Uncertainty principles compared for a quadratic-plus-sextic potential in three dimensions

(a) A particle in three dimensions has H = −∇² + V with V = 2r⁶ + r²/4 (ħ²/2m = 1). E₀ is its lowest energy. Find which inequalities for the kinetic energy T bound E₀, and how well.
(b) As in (a), with V = 2r⁶ + r².
(c) As in (a), with V = 2r⁶ + 4r².

Bounds are rounded outwards (lower ones down, upper ones up). Gaps and percentages come from the rounded numbers as printed.

(a) The ground state has no node, so work among radial states. Here ∇²ψ = ψ″ + 2ψ′/r, with weight r².

The radial field r^q has divergence (q + 2)r^(q − 1), so Cauchy–Schwarz gives 4T⟨r^(2q)⟩ ≥ (q + 2)²⟨r^(q − 1)⟩². The power means ⟨r^k⟩^(1/k) grow with k.

Hardy, q = −1. T ≥ (1/4)⟨1/r²⟩, so H ≥ U = 2r⁶ + r²/4 + 1/(4r²), and
  r²(U − 4/5) = 2r⁸ + r⁴/4 − 4r²/5 + 1/4 = (r² − 1/2)²(2r⁴ + 2r² + 2/5) + (27/20)(r² − 1/3)² ≥ 0
gives E₀ ≥ 4/5 = 0.8.

Coulomb, q = 0. With s = 1/⟨1/r⟩, T ≥ 1/s², while ⟨r⁶⟩ ≥ s⁶ and ⟨r²⟩ ≥ s². So ⟨H⟩ ≥ F = 2s⁶ + s²/4 + 1/s², and
  s²(F − 56/25) = 2s⁸ + s⁴/4 − 56s²/25 + 1 = 2(s⁴ − 3/8)² + (7/4)(s² − 16/25)² + 39/20000 ≥ 0
gives E₀ ≥ 56/25 = 2.24.

Heisenberg, q = 1. With s = √⟨r²⟩, T ≥ 9/(4s²), while ⟨r⁶⟩ ≥ s⁶ and ⟨r²⟩ = s². So ⟨H⟩ ≥ F = 2s⁶ + s²/4 + 9/(4s²), and
  s²(F − 4) = 2s⁸ + s⁴/4 − 4s² + 9/4 = (s² − 3/4)²(2s⁴ + 3s² + 21/8) + (s² − 7/8)² + 1/128 ≥ 0
gives E₀ ≥ 4.

Upper bound. The mean energy of any trial state is at least E₀. The state ψ = e^(−ar²/2) has ⟨rⁿ⁺²⟩/⟨rⁿ⟩ = (n + 3)/(2a), and kinetic energy 3a/2. So ⟨H⟩ = 3a/2 + 105/(4a³) + 3/(8a), which has a minimum near a = 2.72, and a = 3 gives E₀ ≤ 9/2 + 35/36 + 1/8 = 403/72 < 5.60.

A more flexible state does better. Take ψ = (1 + 5r²/4)φ with φ = e^(−15r²/8), so that ψ′/φ = −75r³/16 − 5r/4. Averaging over the normalized φ², ⟨rⁿ⁺²⟩/⟨rⁿ⟩ = 2(n + 3)/15, so ⟨r²⟩ = 2/5, ⟨r⁴⟩ = 4/15, ⟨r⁶⟩ = 56/225, ⟨r⁸⟩ = 112/375 and ⟨r¹⁰⟩ = 2464/5625. Then
  norm = ⟨25r⁴/16 + 5r²/2 + 1⟩ = 5/12 + 1 + 1 = 29/12
  kinetic = ⟨5625r⁶/256 + 375r⁴/32 + 25r²/16⟩ = 175/32 + 25/8 + 5/8 = 295/32
  potential = ⟨25r¹⁰/8 + 5r⁸ + 153r⁶/64 + 5r⁴/8 + r²/4⟩ = 308/225 + 112/75 + 119/200 + 1/6 + 1/10 = 6703/1800
and E₀ ≤ (295/32 + 6703/1800)/(29/12) = 93187/17400 < 5.36.

So 4.00 ≤ E₀ ≤ 5.36, a gap of 26% of the zero-point energy. Numerically (uncertified) E₀ ≈ 5.310. On the same scale the lower bounds 0.80, 2.24 and 4.00 miss it by 85%, 58% and 25%, and the upper bounds 5.60 and 5.36 by 5.5% and 0.94%.

(b) Hardy, q = −1. T ≥ (1/4)⟨1/r²⟩, so H ≥ U = 2r⁶ + r² + 1/(4r²), and
  r²(U − 9/8) = 2r⁸ + r⁴ − 9r²/8 + 1/4 = (r² − 1/3)²(2r⁴ + 4r²/3 + 305/288) + (175/288)(r² − 7/15)² ≥ 0
gives E₀ ≥ 9/8 > 1.12.

Coulomb, q = 0. With s = 1/⟨1/r⟩, T ≥ 1/s², while ⟨r⁶⟩ ≥ s⁶ and ⟨r²⟩ ≥ s². So ⟨H⟩ ≥ F = 2s⁶ + s² + 1/s², and
  s²(F − 21/8) = 2s⁸ + s⁴ − 21s²/8 + 1 = s²(s² − 1/2)²(2s² + 2) + (5/2)(s² − 5/8)² + 3/128 ≥ 0
gives E₀ ≥ 21/8 > 2.62.

Heisenberg, q = 1. With s = √⟨r²⟩, T ≥ 9/(4s²), while ⟨r⁶⟩ ≥ s⁶ and ⟨r²⟩ = s². So ⟨H⟩ ≥ F = 2s⁶ + s² + 9/(4s²), and
  s²(F − 183/40) = 2s⁸ + s⁴ − 183s²/40 + 9/4 = 2(s⁴ − 1/2)² + 3(s² − 61/80)² + 37/6400 ≥ 0
gives E₀ ≥ 183/40 > 4.57.

Upper bound. The state ψ = e^(−ar²/2) has ⟨rⁿ⁺²⟩/⟨rⁿ⟩ = (n + 3)/(2a), and kinetic energy 3a/2. So ⟨H⟩ = 3a/2 + 105/(4a³) + 3/(2a), which has a minimum near a = 2.79, and a = 3 gives E₀ ≤ 9/2 + 35/36 + 1/2 = 215/36 < 5.98.

A more flexible state does better. Take ψ = (1 + 4r²/3)φ with φ = e^(−2r²), so that ψ′/φ = −16r³/3 − 4r/3. Averaging over the normalized φ², ⟨rⁿ⁺²⟩/⟨rⁿ⟩ = (n + 3)/8, so ⟨r²⟩ = 3/8, ⟨r⁴⟩ = 15/64, ⟨r⁶⟩ = 105/512, ⟨r⁸⟩ = 945/4096 and ⟨r¹⁰⟩ = 10395/32768. Then
  norm = ⟨16r⁴/9 + 8r²/3 + 1⟩ = 5/12 + 1 + 1 = 29/12
  kinetic = ⟨256r⁶/9 + 128r⁴/9 + 16r²/9⟩ = 35/6 + 10/3 + 2/3 = 59/6
  potential = ⟨32r¹⁰/9 + 16r⁸/3 + 34r⁶/9 + 8r⁴/3 + r²⟩ = 1155/1024 + 315/256 + 595/768 + 5/8 + 3/8 = 12697/3072
and E₀ ≤ (59/6 + 12697/3072)/(29/12) = 42905/7424 < 5.78.

So 4.57 ≤ E₀ ≤ 5.78, a gap of 21% of the zero-point energy. Numerically (uncertified) E₀ ≈ 5.749. On the same scale the lower bounds 1.12, 2.62 and 4.57 miss it by 81%, 54% and 21%, and the upper bounds 5.98 and 5.78 by 4.0% and 0.54%.

(c) Hardy, q = −1. T ≥ (1/4)⟨1/r²⟩, so H ≥ U = 2r⁶ + 4r² + 1/(4r²), and
  r²(U − 2) = 2r⁸ + 4r⁴ − 2r² + 1/4 = 4(r² − 1/4)² + 2r⁸ ≥ 0
gives E₀ ≥ 2.

Coulomb, q = 0. With s = 1/⟨1/r⟩, T ≥ 1/s², while ⟨r⁶⟩ ≥ s⁶ and ⟨r²⟩ ≥ s². So ⟨H⟩ ≥ F = 2s⁶ + 4s² + 1/s², and
  s²(F − 21/5) = 2s⁸ + 4s⁴ − 21s²/5 + 1 = 2(s⁴ − 1/5)² + (24/5)(s² − 7/16)² + 1/800 ≥ 0
gives E₀ ≥ 21/5 = 4.2.

Heisenberg, q = 1. With s = √⟨r²⟩, T ≥ 9/(4s²), while ⟨r⁶⟩ ≥ s⁶ and ⟨r²⟩ = s². So ⟨H⟩ ≥ F = 2s⁶ + 4s² + 9/(4s²), and
  s²(F − 105/16) = 2s⁸ + 4s⁴ − 105s²/16 + 9/4 = 2(s⁴ − 3/8)² + (175/32)(s² − 3/5)² + s⁴/32 ≥ 0
gives E₀ ≥ 105/16 > 6.56.

Upper bound. The state ψ = e^(−ar²/2) has ⟨rⁿ⁺²⟩/⟨rⁿ⟩ = (n + 3)/(2a), and kinetic energy 3a/2. So ⟨H⟩ = 3a/2 + 105/(4a³) + 6/a, which has a minimum near a = 3.08, and a = 3 gives E₀ ≤ 9/2 + 35/36 + 2 = 269/36 < 7.48.

A more flexible state does better. Take ψ = (1 + 3r²/2)φ with φ = e^(−9r²/4), so that ψ′/φ = −27r³/4 − 3r/2. Averaging over the normalized φ², ⟨rⁿ⁺²⟩/⟨rⁿ⟩ = (n + 3)/9, so ⟨r²⟩ = 1/3, ⟨r⁴⟩ = 5/27, ⟨r⁶⟩ = 35/243, ⟨r⁸⟩ = 35/243 and ⟨r¹⁰⟩ = 385/2187. Then
  norm = ⟨9r⁴/4 + 3r² + 1⟩ = 5/12 + 1 + 1 = 29/12
  kinetic = ⟨729r⁶/16 + 81r⁴/4 + 9r²/4⟩ = 105/16 + 15/4 + 3/4 = 177/16
  potential = ⟨9r¹⁰/2 + 6r⁸ + 11r⁶ + 12r⁴ + 4r²⟩ = 385/486 + 70/81 + 385/243 + 20/9 + 4/3 = 367/54
and E₀ ≤ (177/16 + 367/54)/(29/12) = 7715/1044 < 7.39.

So 6.56 ≤ E₀ ≤ 7.39, a gap of 11% of the zero-point energy. Numerically (uncertified) E₀ ≈ 7.368. On the same scale the lower bounds 2.00, 4.20 and 6.56 miss it by 73%, 43% and 11%, and the upper bounds 7.48 and 7.39 by 1.5% and 0.30%.